Sums of squares for a spin-½ chain of period two with XYY, ZX, X and Z terms

Each cell n ∈ ℤ has two spins ½, with Pauli matrices (Xₙ, Yₙ, Zₙ) and (X′ₙ, Y′ₙ, Z′ₙ), and

H = Σₙ [−X′ₙYₙ₊₁Y′ₙ₊₁ + 0.5 ZₙX′ₙ − 0.5 X′ₙ + 0.25 Z′ₙ].

Bound the ground-state energy per cell, e, by writing H as a constant plus squares.

Bounds are rounded outwards (lower ones down, upper ones up), but values after ≈ are rounded to the nearest. Gaps come from the printed numbers, unless stated otherwise.

Term by term, e ≥ −2.25. Anticommuting terms do better: (−X′₁Y₂Y′₂ − 0.5X′₂ + 0.25Z′₂)² = 1.3125, which leaves 0.5Z₁X′₁, so e ≥ −√1.3125 − 0.5 ≥ −1.646.

A square A†A has a nonnegative mean, and a Pauli string's lies in [−1, 1]. Write ≃ for equality once summed over translates.
A = 6 + Z′₁ + 6Z₁X′₁ has A†A = 73 + 12Z′₁ + 72Z₁X′₁.
B = 7 − 3X′₂ + Z′₂ − 6X′₁Y₂Y′₂ has B†B = 95 − 42X′₂ + 14Z′₂ − 84X′₁Y₂Y′₂ ≃ 95 − 42X′₁ + 14Z′₁ − 84X′₁Y₂Y′₂.
The summand of H is then ≃ (1/144) A†A + (1/84) B†B − 1651/1008, so e ≥ −1651/1008 ≈ −1.6379.

Matrix-product states of bond dimension χ give e ≤ −1.459 (χ = 2) and −1.465 (χ = 4 to 32). From its unrounded means, the best has ⟨A†A⟩ = 0.15 and ⟨B†B⟩ = 14.43. With their weights these contribute 0.001 + 0.172 = 0.173, which up to rounding is its excess over −1651/1008. The best product state found has −1.100, which puts the correlation energy at about 0.365. Gaps to −1.465 below are fractions of that.

A semidefinite program finds the best squares built from all strings, of limited length, in a window of sites (ordered 1, 1′, 2, …), with leftover terms of H bounded by their size:

most factors | most sites spanned | window | strings | e ≥ | gap | time
1 | 1 | 4 | 13 | −2.031 | 155% | 0.01 s
1 | 1 | 12 | 37 | −2.031 | 155% | 0.03 s
2 | 2 | 4 | 40 | −1.632 | 46% | 0.03 s
2 | 2 | 10 | 112 | −1.597 | 36% | 0.7 s
2 | 3 | 6 | 100 | −1.584 | 33% | 0.5 s
3 | 3 | 4 | 112 | −1.632 | 46% | 0.2 s
3 | 3 | 6 | 208 | −1.480 | 4.1% | 4 s
2 | 3 | 10 | 184 | −1.581 | 32% | 5 s

So −1.480 ≤ e ≤ −1.465. The lower bound comes from the row (3, 3, 6), by a separate certificate that is not printed. The row (2, 3, 6) falls from −1.584 to −1.590 when the squares may not use X′ₙ anywhere. Dropping X′ₙZₙ₊₁, X′ₙX′ₙ₊₁, YₙY′ₙ, XₙY′ₙ, YₙZ′ₙ, XₙZ′ₙ or Y′ₙ alone widens its unrounded gap by under 2%. Other strings, which it uses no more than these, were not tested.

uncertified mean | best row's optimum | trial state
X′ₙYₙ₊₁Y′ₙ₊₁ | 0.608 | 0.576
ZₙX′ₙ | −0.990 | −0.988
X′ₙ | 0.688 | 0.719
Z′ₙ | −0.131 | −0.140